Squares of differential operators for a quartic dispersion

(a) On the line, with p = −i d/dx, let H = p⁴ + (1/2)px²p + 3x⁴ + x². Enclose E₀, the infimum of ⟨H⟩.
(b) As in (a), with H = p⁴ + (1/2)px²p + 3x⁴ + 2x².
(c) As in (a), with H = p⁴ + (1/2)px²p + 3x⁴ + 3x².

Bounds are rounded outwards (lower ones down, upper ones up). Gaps and percentages come from the rounded numbers as printed.

(a) H is real, so take ψ real. Products are reduced by parts: ∫fψψ′ = −½∫f′ψ², ∫fψ′ψ″ = −½∫f′ψ′² and ∫fψψ″ = ∫(½f″ψ² − fψ′²).

The squares
  ‖ψ″ − (1/4)x²ψ + ψ‖² = ⟨p⁴ + (1/2)px²p − 2p² + (1/16)x⁴ − (1/2)x² + 1/2⟩
  (47/16)‖x²ψ − (52/141)ψ‖² = ⟨(47/16)x⁴ − (13/6)x² + 169/423⟩
  2‖ψ′ + (4/3)xψ‖² = ⟨2p² + (32/9)x² − 8/3⟩
  (1/9)‖xψ‖² = ⟨(1/9)x²⟩
add up to ⟨H − 1495/846⟩, so E₀ ≥ 1495/846 > 1.767.

Mixing xψ′ into the squares does better:
  ‖ψ″ + (69/40)x²ψ + (79/40)xψ′ + (43/40)ψ‖² = ⟨p⁴ + (721/1600)px²p − (33/8)p² + (4761/1600)x⁴ − (10419/1600)x² + 993/400⟩
  (39/1600)‖x²ψ + (29/39)xψ′ − (47/39)ψ‖² = ⟨(841/62400)px²p + (39/1600)x⁴ − (181/1600)x² + 893/15600⟩
  (7/195)‖xψ′ − (1/28)ψ‖² = ⟨(7/195)px²p + 29/21840⟩
  (33/8)‖ψ′ + (224/165)xψ‖² = ⟨(33/8)p² + (6272/825)x² − 28/5⟩
  (149/6600)‖xψ‖² = ⟨(149/6600)x²⟩
These add up to ⟨H − 1713/560⟩, so E₀ ≥ 1713/560 > 3.058.

The state e^(−3x²/4) has ⟨p⁴⟩ = 27/16, ⟨px²p⟩ = 3/4, ⟨x⁴⟩ = 1/3 and ⟨x²⟩ = 1/3, so E₀ ≤ 27/16 + 3/8 + 1 + 1/3 = 163/48 < 3.396.

The state (1 + x²/2)e^(−x²) has ⟨p⁴⟩ = 105/83, ⟨px²p⟩ = 273/332, ⟨x⁴⟩ = 537/1328 and ⟨x²⟩ = 127/332, so E₀ ≤ 105/83 + 273/664 + 1611/1328 + 127/332 = 4345/1328 < 3.272.

So 3.058 ≤ E₀ ≤ 3.272, a gap of 7.2% of the height above the least value of H's Weyl symbol (2.98). Numerically (uncertified) E₀ ≈ 3.2255. On the same scale the lower bounds 1.767 and 3.058 miss it by 49% and 5.6%, and the upper bounds 3.396 and 3.272 by 5.7% and 1.6%.

(b) The squares
  ‖ψ″ − (1/4)x²ψ + ψ‖² = ⟨p⁴ + (1/2)px²p − 2p² + (1/16)x⁴ − (1/2)x² + 1/2⟩
  (47/16)‖x²ψ − (52/141)ψ‖² = ⟨(47/16)x⁴ − (13/6)x² + 169/423⟩
  2‖ψ′ + (3/2)xψ‖² = ⟨2p² + (9/2)x² − 3⟩
  (1/6)‖xψ‖² = ⟨(1/6)x²⟩
add up to ⟨H − 1777/846⟩, so E₀ ≥ 1777/846 > 2.100.

Mixing xψ′ into the squares does better:
  ‖ψ″ + (17/10)x²ψ + (39/20)xψ′ + (23/20)ψ‖² = ⟨p⁴ + (161/400)px²p − (17/4)p² + (289/100)x⁴ − (1207/200)x² + 62/25⟩
  (11/100)‖x²ψ + (17/22)xψ′ − (1/2)ψ‖² = ⟨(289/4400)px²p + (11/100)x⁴ − (73/200)x² + 7/100⟩
  (7/220)‖xψ′‖² = ⟨(7/220)px²p⟩
  (17/4)‖ψ′ + (7/5)xψ‖² = ⟨(17/4)p² + (833/100)x² − 119/20⟩
  (7/100)‖xψ‖² = ⟨(7/100)x²⟩
These add up to ⟨H − 17/5⟩, so E₀ ≥ 17/5 = 3.4.

The state e^(−3x²/4) has ⟨p⁴⟩ = 27/16, ⟨px²p⟩ = 3/4, ⟨x⁴⟩ = 1/3 and ⟨x²⟩ = 1/3, so E₀ ≤ 27/16 + 3/8 + 1 + 2/3 = 179/48 < 3.730.

The state (1 − x²/6)e^(−x²/2) has ⟨p⁴⟩ = 235/164, ⟨px²p⟩ = 131/164, ⟨x⁴⟩ = 59/164 and ⟨x²⟩ = 29/82, so E₀ ≤ 235/164 + 131/328 + 177/164 + 29/41 = 1187/328 < 3.619.

So 3.400 ≤ E₀ ≤ 3.619, a gap of 6.6% of the height above the least value of H's Weyl symbol (3.34). Numerically (uncertified) E₀ ≈ 3.5876. On the same scale the lower bounds 2.100 and 3.400 miss it by 45% and 5.6%, and the upper bounds 3.730 and 3.619 by 4.3% and 0.94%.

(c) The squares
  ‖ψ″ − (1/4)x²ψ + ψ‖² = ⟨p⁴ + (1/2)px²p − 2p² + (1/16)x⁴ − (1/2)x² + 1/2⟩
  (47/16)‖x²ψ − (52/141)ψ‖² = ⟨(47/16)x⁴ − (13/6)x² + 169/423⟩
  2‖ψ′ + (5/3)xψ‖² = ⟨2p² + (50/9)x² − 10/3⟩
  (1/9)‖xψ‖² = ⟨(1/9)x²⟩
add up to ⟨H − 2059/846⟩, so E₀ ≥ 2059/846 > 2.433.

The state e^(−3x²/4) has ⟨p⁴⟩ = 27/16, ⟨px²p⟩ = 3/4, ⟨x⁴⟩ = 1/3 and ⟨x²⟩ = 1/3, so E₀ ≤ 27/16 + 3/8 + 1 + 1 = 65/16 < 4.063.

The state (1 − x²/6)e^(−x²/2) has ⟨p⁴⟩ = 235/164, ⟨px²p⟩ = 131/164, ⟨x⁴⟩ = 59/164 and ⟨x²⟩ = 29/82, so E₀ ≤ 235/164 + 131/328 + 177/164 + 87/82 = 1303/328 < 3.973.

So 2.433 ≤ E₀ ≤ 3.973, a gap of 42% of the height above the least value of H's Weyl symbol (3.69). Numerically (uncertified) E₀ ≈ 3.9374. On the same scale the lower bound misses it by 41%, and the upper bounds 4.063 and 3.973 by 3.4% and 0.96%.